The best order of 9 unequal ions in a quartic well

9 classical particles move on the x axis: 3 of kind A (charge q = 1, trap energy 0.25x⁴), 5 of kind B (charge q = 6, trap energy 1.5x⁴) and 1 of kind C (charge q = 9, trap energy 2.25x⁴). A pair at distance r adds qq′/r. Find the order in the ground state, and enclose its energy E₀.

Bounds, including the cost of other orders, are rounded outwards (lower ones down, upper ones up), and the closest rival's energy down and its slack up. Percentages come from the printed bounds.

In a fixed order each pair energy is convex in x′ − x, so it lies above its tangent at trial positions, a constant force qq′/r². The particles then decouple. With G the net force on one from the others, minimizing qx⁴/4 − Gx gives E ≥ E_trial − Σ [qx⁴/4 − Gx + ¾(G⁴/q)^(1/3)] for that whole order. Take AACBBBBBA at −2.88, −2.567, −1.933, −1.013, −0.178, 0.662, 1.465, 2.251, 2.844. For each later particle, a row gives the distance, the pair energy and the force on that particle.
A₁ | 0.313, 3.19489, 10.2073 | 0.947, 9.5037, 10.0356 | 1.867, 3.21371, 1.7213 | 2.702, 2.22058, 0.8218 | 3.542, 1.69396, 0.4782 | 4.345, 1.3809, 0.3178 | 5.131, 1.16936, 0.2279 | 5.724, 0.1747, 0.0305
A₂ | 0.634, 14.19558, 22.3905 | 1.554, 3.861, 2.4846 | 2.389, 2.51151, 1.0513 | 3.229, 1.85816, 0.5755 | 4.032, 1.4881, 0.3691 | 4.818, 1.24533, 0.2585 | 5.411, 0.18481, 0.0342
C₃ | 0.92, 58.69565, 63.7996 | 1.755, 30.76923, 17.5323 | 2.595, 20.80925, 8.019 | 3.398, 15.8917, 4.6768 | 4.184, 12.90631, 3.0847 | 4.777, 1.88403, 0.3944
B₄ | 0.835, 43.11377, 51.6333 | 1.675, 21.49254, 12.8314 | 2.478, 14.52785, 5.8627 | 3.264, 11.02941, 3.3791 | 3.857, 1.55561, 0.4033
B₅ | 0.84, 42.85714, 51.0204 | 1.643, 21.91114, 13.3361 | 2.429, 14.82091, 6.1017 | 3.022, 1.98544, 0.657
B₆ | 0.803, 44.83188, 55.8305 | 1.589, 22.65576, 14.2579 | 2.182, 2.74977, 1.2602
B₇ | 0.786, 45.80153, 58.2717 | 1.379, 4.35098, 3.1552
B₈ | 0.593, 10.11804, 17.0625
particle | G | qx³ | slack
A₁ | −23.8404 | −23.8879 | 4.5×10⁻⁵
A₂ | −16.9564 | −16.9152 | 4.3×10⁻⁵
C₃ | −65.0807 | −65.0037 | 2.9×10⁻⁵
B₄ | −6.1043 | −6.2371 | 0.00048
B₅ | −0.0765 | −0.0338 | 0.0013
B₆ | 1.5759 | 1.7407 | 0.0018
B₇ | 18.9661 | 18.8653 | 0.00013
B₈ | 68.519 | 68.4349 | 3.9×10⁻⁵
A₉ | 22.9973 | 23.0032 | 7.2×10⁻⁷
The rows' pair energies sum to 22.5518 + 25.34449 + 140.95617 + 91.71918 + 81.57463 + 70.23741 + 50.15251 + 10.11804, and the trap adds 123.11324. The minimum for AACBBBBBA is therefore in [615.7636, 615.7675].

trial for AACBBBBBA | lower | upper | gap/E₀
equal spacing 0.7 from −2.9, matched to the equilibrium | 535 | 649 | 19%
equilibrium rounded to 0.1 | 588 | 617 | 4.7%
equilibrium rounded to 0.01 | 615.20 | 615.78 | 0.094%
equilibrium rounded to 0.001 | 615.7636 | 615.7675 | 0.00063%

The closest rival, ABBBBACBA, taken at −2.844, −2.251, −1.464, −0.661, 0.177, 0.708, 1.328, 2.242, 2.84, has the unbalanced forces 0.014, 0.111, −0.242, 0.186, 0.035, −0.02, −0.171, 0.145, −0.049, so it can't go below its energy less its slack, 616.235 − 0.005 = 616.23. Certifying all 252 orders (up to reflection) at their equilibria, in interval arithmetic, took 0.5 s. The table has the lowest 14 and the highest two.
rank | order | spacings | E, at least
1 | AACBBBBBA | 0.31, 0.63, 0.92, 0.83, 0.84, 0.80, 0.79, 0.59 | 615.7673
2 | ABBBBACBA | 0.59, 0.79, 0.80, 0.84, 0.53, 0.62, 0.91, 0.60 | 616.234
3 | AABBBBCBA | 0.30, 0.52, 0.78, 0.81, 0.85, 0.96, 0.92, 0.60 | 616.333
4 | AABBBBBCA | 0.30, 0.52, 0.78, 0.81, 0.84, 0.83, 0.92, 0.72 | 616.397
5 | ABBBABCBA | 0.59, 0.79, 0.80, 0.52, 0.52, 0.95, 0.92, 0.60 | 616.403
6 | AABCBBBBA | 0.30, 0.52, 0.91, 0.97, 0.85, 0.81, 0.79, 0.59 | 616.509
7 | ABBBABBCA | 0.59, 0.78, 0.79, 0.51, 0.52, 0.82, 0.91, 0.72 | 616.544
8 | ABBBBABCA | 0.59, 0.78, 0.80, 0.83, 0.51, 0.51, 0.91, 0.72 | 616.666
9 | ABBBBBACA | 0.59, 0.78, 0.80, 0.83, 0.82, 0.50, 0.59, 0.71 | 616.743
10 | ABBABBCBA | 0.59, 0.78, 0.49, 0.50, 0.84, 0.96, 0.92, 0.60 | 616.83
11 | ABBABBBCA | 0.59, 0.78, 0.49, 0.50, 0.83, 0.82, 0.92, 0.72 | 616.93
12 | ABACBBBBA | 0.59, 0.50, 0.59, 0.96, 0.85, 0.81, 0.79, 0.59 | 616.96
13 | ABABBBCBA | 0.59, 0.49, 0.48, 0.81, 0.85, 0.96, 0.92, 0.60 | 617.15
14 | ABABBBBCA | 0.59, 0.48, 0.48, 0.80, 0.84, 0.83, 0.92, 0.72 | 617.24
251 | BAAABBCBB | 0.45, 0.22, 0.22, 0.45, 0.81, 0.98, 0.93, 0.80 | 624.62
252 | BAAABCBBB | 0.45, 0.22, 0.22, 0.45, 0.94, 0.97, 0.80, 0.80 | 625.04
The first equilibrium's energy is at most 615.7674. So 615.7673 ≤ E₀ ≤ 615.7674, and the ground state is AACBBBBBA. Any inequivalent order costs at least 0.46 more, about 0.075% of E₀.